Classical Heisenberg spins on the trillium lattice, with J₁, J₂, J₄ and J₅

The infinite trillium lattice has sites (2,1,−1), (0,0,0), (−1,2,1), (1,−1,2), repeated with periods (4,0,0), (0,4,0) and (0,0,4), with metric R² = x² + y² + z². Each site has a classical unit vector S in three dimensions, and H = Σ J Sᵢ·Sⱼ, counting each pair once, with couplings labelled by symmetry class.

class | R² | example | pairs per site
1 | 6 | (2,1,−1) to (0,0,0) | 3
2 | 14 | (0,0,0) to (3,2,1) | 6
4 | 22 | (0,0,0) to (−3,3,2) | 3
5 | 30 | (0,0,0) to (−5,2,1) | 6

Bound the ground-state energy per site, E₀, for (J₁, J₂, J₄, J₅) = (−5, 1, 1, −1), (4, 1, −1, 1), (8, −4, −2, 1) and (−10, 2, 10, 1).

Decimal bounds are rounded outwards (lower ones down, upper ones up). The field that saturates the spins is rounded up, and gaps come from the printed bounds.

The Luttinger–Tisza method relaxes |S| = 1 on every site to ⟨|S|²⟩ = 1 on average. The energy is then a quadratic form in Fourier modes, so E₀ ≥ min λ(k), where λ is the lowest eigenvalue of Λ = ½ Σ J e^(ik·r), summed over the separations r from one sublattice to another. Here k·r = ux + vy + wz, and the sublattices are those of (0,0,0), (1,−1,2), (2,1,−1) and (−1,2,1). The nonzero upper entries are
Λ₁₂ = (1/2)J₁(e^(i(u−v+2w)) + e^(i(u−v−2w))) + (1/2)J₂(e^(i(u+3v+2w)) + e^(i(u+3v−2w)) + e^(i(−3u−v+2w)) + e^(i(−3u−v−2w))) + (1/2)J₄(e^(i(−3u+3v+2w)) + e^(i(−3u+3v−2w))) + (1/2)J₅(e^(i(5u−v+2w)) + e^(i(5u−v−2w)) + e^(i(u−5v+2w)) + e^(i(u−5v−2w)))
Λ₁₃ = (1/2)J₁(e^(i(2u+v−w)) + e^(i(−2u+v−w))) + (1/2)J₂(e^(i(2u+v+3w)) + e^(i(2u−3v−w)) + e^(i(−2u+v+3w)) + e^(i(−2u−3v−w))) + (1/2)J₄(e^(i(2u−3v+3w)) + e^(i(−2u−3v+3w))) + (1/2)J₅(e^(i(2u+5v−w)) + e^(i(2u+v−5w)) + e^(i(−2u+5v−w)) + e^(i(−2u+v−5w)))
Λ₁₄ = (1/2)J₁(e^(i(−u+2v+w)) + e^(i(−u−2v+w))) + (1/2)J₂(e^(i(3u+2v+w)) + e^(i(3u−2v+w)) + e^(i(−u+2v−3w)) + e^(i(−u−2v−3w))) + (1/2)J₄(e^(i(3u+2v−3w)) + e^(i(3u−2v−3w))) + (1/2)J₅(e^(i(−u+2v+5w)) + e^(i(−u−2v+5w)) + e^(i(−5u+2v+w)) + e^(i(−5u−2v+w)))
Λ₂₃ = (1/2)J₁(e^(i(u+2v+w)) + e^(i(u−2v+w))) + (1/2)J₂(e^(i(u+2v−3w)) + e^(i(u−2v−3w)) + e^(i(−3u+2v+w)) + e^(i(−3u−2v+w))) + (1/2)J₄(e^(i(−3u+2v−3w)) + e^(i(−3u−2v−3w))) + (1/2)J₅(e^(i(5u+2v+w)) + e^(i(5u−2v+w)) + e^(i(u+2v+5w)) + e^(i(u−2v+5w)))
Λ₂₄ = (1/2)J₁(e^(i(2u−v−w)) + e^(i(−2u−v−w))) + (1/2)J₂(e^(i(2u+3v−w)) + e^(i(2u−v+3w)) + e^(i(−2u+3v−w)) + e^(i(−2u−v+3w))) + (1/2)J₄(e^(i(2u+3v+3w)) + e^(i(−2u+3v+3w))) + (1/2)J₅(e^(i(2u−v−5w)) + e^(i(2u−5v−w)) + e^(i(−2u−v−5w)) + e^(i(−2u−5v−w)))
Λ₃₄ = (1/2)J₁(e^(i(u+v+2w)) + e^(i(u+v−2w))) + (1/2)J₂(e^(i(u−3v+2w)) + e^(i(u−3v−2w)) + e^(i(−3u+v+2w)) + e^(i(−3u+v−2w))) + (1/2)J₄(e^(i(−3u−3v+2w)) + e^(i(−3u−3v−2w))) + (1/2)J₅(e^(i(5u+v+2w)) + e^(i(5u+v−2w)) + e^(i(u+5v+2w)) + e^(i(u+5v−2w)))

Symmetric points of the zone, with some exact eigenvalues, are:
k₁ = (0°, 0°, 0°): −J₁ − 2J₂ − J₄ − 2J₅ (×3), 3J₁ + 6J₂ + 3J₄ + 6J₅
k₂ = (45°, 0°, 0°)
k₃ = (45°, 45°, 0°): J₁ − 2J₂ + J₄ − 2J₅ (×2), 2J₂ + 2J₅ − J₁ − J₄ (×2)
k₄ = (45°, 45°, 45°): 0 (×4)

For (−5, 1, 1, −1), in terms of each class's mean C = ⟨Sᵢ·Sⱼ⟩, the energy per site is E = −15C₁ + 6C₂ + 3C₄ − 6C₅ ≥ −30. A squared sum of the spins a, b, c, … of a cluster is never negative, and averaging it over the cluster's symmetry images constrains these means. Brackets give the classes of its pairs. Elaborate squares can do better than simple ones, but are listed only where they match the best bound from λ.
On the triangle a (4,0,0), b (−1,−2,1), c (1,3,2) [ac in class 4; ab, bc in 5], ⟨|a − 2b + c|²⟩ = 6 + 2C₄ − 8C₅, so L₁ = 3 + C₄ − 4C₅ ≥ 0.
On the tetrahedron a (2,1,−1), b (4,0,0), c (−1,−2,1), d (1,3,2) [ab in 1; ad in 2; ac, bd in 4; bc, cd in 5], ⟨|a − b + c − d|²⟩ = 4 − 2C₁ − 2C₂ + 4C₄ − 4C₅, so L₂ = 2 − C₁ − C₂ + 2C₄ − 2C₅ ≥ 0.
On a (2,1,−1), b (0,0,0), c (4,0,0), d (−1,2,1), e (3,2,1) [ab, ac, ae, bd, ce in 1; ad, be in 2; bc, de in a further class 3, with R² = 16; cd in 5], ⟨|2a − 2b − c + 2d − e|²⟩ = 14 − 22C₁ + 12C₂ − 4C₅, so L₃ = 7 − 11C₁ + 6C₂ − 2C₅ ≥ 0. So E + 12 = (3/17)L₁ + (24/17)L₂ + (21/17)L₃ ≥ 0.
In floating point, λ = −12, −8.4853, −4, 0 at the symmetric points. The least found is −12, at k₁.
Collinear spins at azimuth k·r + φ on the site at r (one φ for each sublattice), with k = (0°, 0°, 0°), φ = (0°, 0°, 0°, 0°), all at polar angle 90° (as whenever none is given), have C = (1, 1, 1, 1) and E = −12. So E₀ = −12. Relative to the size of the upper bound, the gaps were 150% (bonds) and 0 (squares).

For (4, 1, −1, 1), E = 12C₁ + 6C₂ − 3C₄ + 6C₅ ≥ −27.
On (−2,1,−1), (0,0,0), (−1,2,1) [all pairs in class 1], ⟨|a + b + c|²⟩ = 3 + 6C₁, so L₄ = 1 + 2C₁ ≥ 0.
On the tetrahedron a (0,0,0), b (3,2,1), c (1,3,2), d (2,1,3) [bc, bd, cd in 1; ab, ac, ad in 2], ⟨|a + b + c + d|²⟩ = 4 + 6C₁ + 6C₂, so L₅ = 2 + 3C₁ + 3C₂ ≥ 0.
On a (−2,1,−1), b (0,0,0), c (0,4,0), d (3,2,1), e (1,−1,2), f (−2,1,3) [ab, be in 1; ac, bd, bf, cd, de, ef in 2; af, bc in 3; ae, cf in 4; ad, ce, df in 5], ⟨|a + b − c + d − e + f|²⟩ = 6 − 4C₂ − 4C₄ + 6C₅, so L₆ = 3 − 2C₂ − 2C₄ + 3C₅ ≥ 0.
On (−2,1,−1), (0,0,0), (3,2,1) [ab in 1; bc in 2; ac in 5], L₇ = ⟨|a + b + c|²⟩ = 3 + 2C₁ + 2C₂ + 2C₅ ≥ 0. So E + 53/4 = (3/2)L₄ + (5/2)L₅ + (3/2)L₆ + (3/4)L₇ ≥ 0.
Here λ = −7, −7.0711, −1, 0 at the symmetric points. The least found is −11.4381, at k = (20.4°, 0°, 0°). A grid of N steps along each reciprocal period misses at most B(2π/N)²/8, where B sums bounds on Λ's second derivatives in those phases. With B = 201/8, the grids N = 8, 64, 8192 (refined only where needed, in interval arithmetic) have the least λ = −11.3897, −11.4330, −11.4381, and so prove E₀ ≥ −13.4, −11.464, −11.4382, in 3 s.
Coplanar spins with k = (20.4°, 0°, 0°), φ = (0°, 90°, 180°, −90°) have C = (−0.4847, −0.0764, 0.3319, −0.6946) and E ≤ −11.4381. So −11.4382 ≤ E₀ ≤ −11.4381. The gaps were 136% (bonds), 16% (squares) and 0.00087% (Luttinger–Tisza, all from the grid and rounding). The lower bound used only ⟨|S|²⟩ = 1, so it holds for every mode. The uniform mode has eigenvalue 21, so at magnetization M, E ≥ −11.4382 + 32.4382M², and a field h ≥ 64.88, which adds −hM, saturates the spins.

For (8, −4, −2, 1), E = 24C₁ − 24C₂ − 6C₄ + 6C₅ ≥ −60.
On a (2,1,−1), b (0,0,0), c (4,0,0), d (1,3,2), e (2,1,3) [ab, ac, de in 1; ad, bd, be, ce in 2; ae, bc in 3; cd in 4], L₈ = ⟨|a + b + c − d − e|²⟩ = 5 + 6C₁ − 8C₂ − 2C₄ ≥ 0.
On a (−2,1,−1), b (2,1,−1), c (0,0,0), d (0,4,0), e (3,2,1), f (1,−1,2) [ac, bc, be, cf in 1; ad, bd, bf, ce, de, ef in 2; ab, cd in 3; af in 4; ae, df in 5], ⟨|a + b + c − d + e − f|²⟩ = 6 + 4C₁ − 8C₂ − 2C₄ + 4C₅, so L₉ = 3 + 2C₁ − 4C₂ − C₄ + 2C₅ ≥ 0. So E + 21 = (9/2)L₄ + (3/2)L₈ + 3L₉ ≥ 0.
Here λ = 0, −14.1421, −12, 0 at the symmetric points. The least found is −18.6906, at k = (22.3°, 22.3°, 0°). With B = 99/2, the grids N = 8, 64, 8192 have the least λ = −18.6895, −18.6895, −18.6906, and so prove E₀ ≥ −22.6, −18.750, −18.6907, in 8 s. The eigenvector there would need |S|² = (0.33, 0.33, 1.67, 1.67) on the sublattices.
Coplanar spins with k = (0°, 60°, 0°), φ = (0°, 180°, 180°, 0°) have C = (−1/2, 0, 1/2, −1/2) and E = −18. So −18.6907 ≤ E₀ ≤ −18. The gaps were 233% (bonds), 17% (squares) and 3.8% (Luttinger–Tisza).

For (−10, 2, 10, 1), E = −30C₁ + 12C₂ + 30C₄ + 6C₅ ≥ −78.
On (2,1,−1), (0,0,0), (−1,−2,1) [ab, bc in 1; ac in 4], L₁₀ = ⟨|a − b + c|²⟩ = 3 − 4C₁ + 2C₄ ≥ 0.
On the tetrahedron a (2,1,−1), b (0,0,0), c (−1,2,1), d (1,−1,2) [ab, bc, bd in 1; ac, ad, cd in 2], ⟨|a − b + c + d|²⟩ = 4 − 6C₁ + 6C₂, so L₁₁ = 2 − 3C₁ + 3C₂ ≥ 0.
On a (1,−1,−2), b (0,0,0), c (4,0,0), d (−1,2,1), e (3,2,1) [ab, bd, ce in 1; ac, be in 2; bc, de in 3; ad, ae in 4; cd in 5], ⟨|2a − b + c + d + e|²⟩ = 8 − 4C₁ + 2C₂ + 8C₄ + 2C₅, so L₁₂ = 4 − 2C₁ + C₂ + 4C₄ + C₅ ≥ 0. So E + 37 = 3L₁₀ + 2L₁₁ + 6L₁₂ ≥ 0.
Here λ = −6, −28.2843, −6, 0 at the symmetric points. The least found is −33.2538, at k = (32.8°, 0°, 0°). With B = 297/4, the grids N = 8, 64, 8192 have the least λ = −33.2227, −33.2474, −33.2538, and so prove E₀ ≥ −39.0, −33.337, −33.2539, in 1 s.
Coplanar spins with k = (32.8°, 0°, 0°), φ = (0°, −90°, 180°, 90°) have C = (0.2234373, −0.2868895, −0.7972164, 0.1347470) and E ≤ −33.2538. So −33.2539 ≤ E₀ ≤ −33.2538. The gaps were 135% (bonds), 11% (squares) and 0.00030% (Luttinger–Tisza, all from the grid and rounding).